The equation of state of the extended Hubbard model on the square bilayer

Spin-½ electrons move on an infinite two-dimensional lattice with sites A and B in each cell. Each cell's bonds, with the far end's cell offset in brackets, are of two types:
  α: A–A(1,0), B–B(1,0), A–A(0,1), B–B(0,1), with t = 1, V = 1
  β (between the layers): A–B, with t = 0.5, V = 0.5
Each site has five bonds.

  H = Σ_bonds [−t T_ij + V n_i n_j] + Σ_sites U d_i,

with T_ij = Σ_σ (c†_iσ c_jσ + h.c.), n_i = n_i↑ + n_i↓ and d_i = n_i↑ n_i↓. Here U = 2. Let e(n) be the ground-state energy per site at n electrons per site. What do bounds on it prove about the chemical potential, the charge gap at n = 1 and phase separation?

Bounds are rounded outwards (lower ones down, upper ones up), and the lines' intercepts down; a tiny safety margin can shift even round values. Percentages come from the printed numbers.

Lower bounds come from Anderson's argument. In a symmetry-averaged state equivalent terms have equal means, so one cell of H − μ Σ n_i has the same mean as any cluster operator h with the same total coefficient for each type of term. That mean is at least the lowest level of h over all particle numbers. All sites are equivalent. The coefficients are optimized on the sites A00 B00 A01 A10, and then on A00 A01 A02 A10 A11 B11 A12 A21, there with T_ij and S_i·S_j allowed on further pairs (S_i the spin at i), in 17 s a point. Sites are named by position, so B10 is site B of cell (1,0). Upper bounds are from mean-field states or strips in matrix-product states of bond dimension up to 64. The gap between the two is given relative to the energy that the upper bound gains over uncorrelated sites, filled at random so as to minimize just the on-site terms.

At n = 1, with sites numbered from 1 as listed, the coefficients on four sites, at μ = 5.5, round to
  h = −4(T_13 + T_14)/2 − 0.5 T_12 + 1.12 d_1 + 0.26 d_2 + 2.62(d_3 + d_4)/2 + 4(n_1 n_3 + n_1 n_4)/2 + 0.5 n_1 n_2 − 5.06 n_1 − 0.63 n_2 − 5.31(n_3 + n_4)/2.
With 0, 1, 2, … electrons the lowest levels are about 0.00, −6.96, −12.506, −12.45, −12.506, −12.45, −12.506, −6.96, 0.00. The proved minimum gives e ≥ [−12.5063 + 5.5 × 2]/2 ≥ −0.754. A separate certificate, not shown, has less rounded coefficients, and its own minimum over all particle numbers gives −0.753.

The table's other lower bounds, including all those on 8 sites, come from separate certificates that are not shown. Unless stated otherwise, what follows uses the better lower bound in each row. Each certificate holds at every density, as a line of slope μ below e(n).
n | lower bound, 4 sites | lower bound, 8 sites | upper bound | uncorrelated sites | gap | the better bound's line
1/4 | −1.126 | −1.029 | −0.709 | 0.141 | 38% | −0.455 − 2.299n
1/2 | −1.854 | −1.120 | −0.761 | 0.563 | 27% | −1.444 + 0.647n
3/4 | −1.759 | −0.735 | −0.261 | 1.266 | 31% | −2.539 + 2.405n
1 | −0.753 | 0.186 | 0.387 | 2.250 | 11% | −5.314 + 5.5n
5/4 | 0.991 | 2.015 | 2.489 | 4.016 | 31% | −8.73 + 8.596n
3/2 | 3.646 | 4.380 | 4.739 | 6.063 | 27% | −11.151 + 10.354n
7/4 | 7.124 | 7.221 | 7.541 | 8.391 | 38% | −17.213 + 13.962n
Exactly, e(0) = 0 and e(2) = 11.

Since e is convex, its slopes on either side of n lie between those of any chords to a lower and a higher density. The best chords give:
  n = 1/4: μ ≥ (−1.029 − 0)/0.25 ≥ −4.12 and μ ≤ (−0.761 + 1.029)/0.25 ≤ 1.08
  n = 1/2: μ ≥ (−1.120 + 0.709)/0.25 ≥ −1.65 and μ ≤ (0.387 + 1.120)/0.5 ≤ 3.02
  n = 3/4: μ ≥ (−0.735 + 0.761)/0.25 ≥ 0.10 and μ ≤ (0.387 + 0.735)/0.25 ≤ 4.49
  n = 1: μ ≥ (0.186 + 0.761)/0.5 ≥ 1.89 and μ ≤ (4.739 − 0.186)/0.5 ≤ 9.11
  n = 5/4: μ ≥ (2.015 − 0.387)/0.25 ≥ 6.51 and μ ≤ (4.739 − 2.015)/0.25 ≤ 10.90
  n = 3/2: μ ≥ (4.380 − 0.387)/0.5 ≥ 7.98 and μ ≤ (7.541 − 4.380)/0.25 ≤ 12.65
  n = 7/4: μ ≥ (7.221 − 4.739)/0.25 ≥ 9.92 and μ ≤ (11 − 7.221)/0.25 ≤ 15.12
The charge gap at n = 1, the jump of the slope, is at most 9.11 − 1.89 = 7.22. Chords cannot show that it is positive.

If two densities coexist, e is linear between them. That rules out these pairs, and any that enclose them:
  0 and 1/2: mixed with weights 1/2 and 1/2, they have energy at least −0.560, but e(1/4) ≤ −0.709;
  1/4 and 1: mixed with weights 2/3 and 1/3, they have energy at least −0.624, but e(1/2) ≤ −0.761;
  3/4 and 5/4: mixed with weights 1/2 and 1/2, they have energy at least 0.640, but e(1) ≤ 0.387;
  1 and 7/4: mixed with weights 1/3 and 2/3, they have energy at least 4.876, but e(3/2) ≤ 4.739;
  3/2 and 2: mixed with weights 1/2 and 1/2, they have energy at least 7.690, but e(7/4) ≤ 7.541.

At a given μ the density minimizes e − μn. A line a + sn and a trial value Φ of e − μn then require a + (s − μ)n ≤ Φ.
  At μ = 1 the state with n = 1/2 reaches −1.261, so n ≥ (−1.261 + 0.455)/(−2.299 − 1) ≥ 0.24 and n ≤ (−1.261 + 5.314)/(5.5 − 1) ≤ 0.91.
  At μ = 4 the state with n = 1 reaches −3.613, so n ≥ (−3.613 + 2.539)/(2.405 − 4) ≥ 0.67 and n ≤ (−3.613 + 8.730)/(8.596 − 4) ≤ 1.12.
  At μ = 7.5 the state with n = 1 reaches −7.113, so n ≥ (−7.113 + 5.314)/(5.5 − 7.5) ≥ 0.89 and n ≤ (−7.113 + 11.151)/(10.354 − 7.5) ≤ 1.42.
  At μ = 10.5 the state with n = 3/2 reaches −11.011, so n ≥ (−11.011 + 8.730)/(8.596 − 10.5) ≥ 1.19 and n ≤ (−11.011 + 17.213)/(13.962 − 10.5) ≤ 1.80.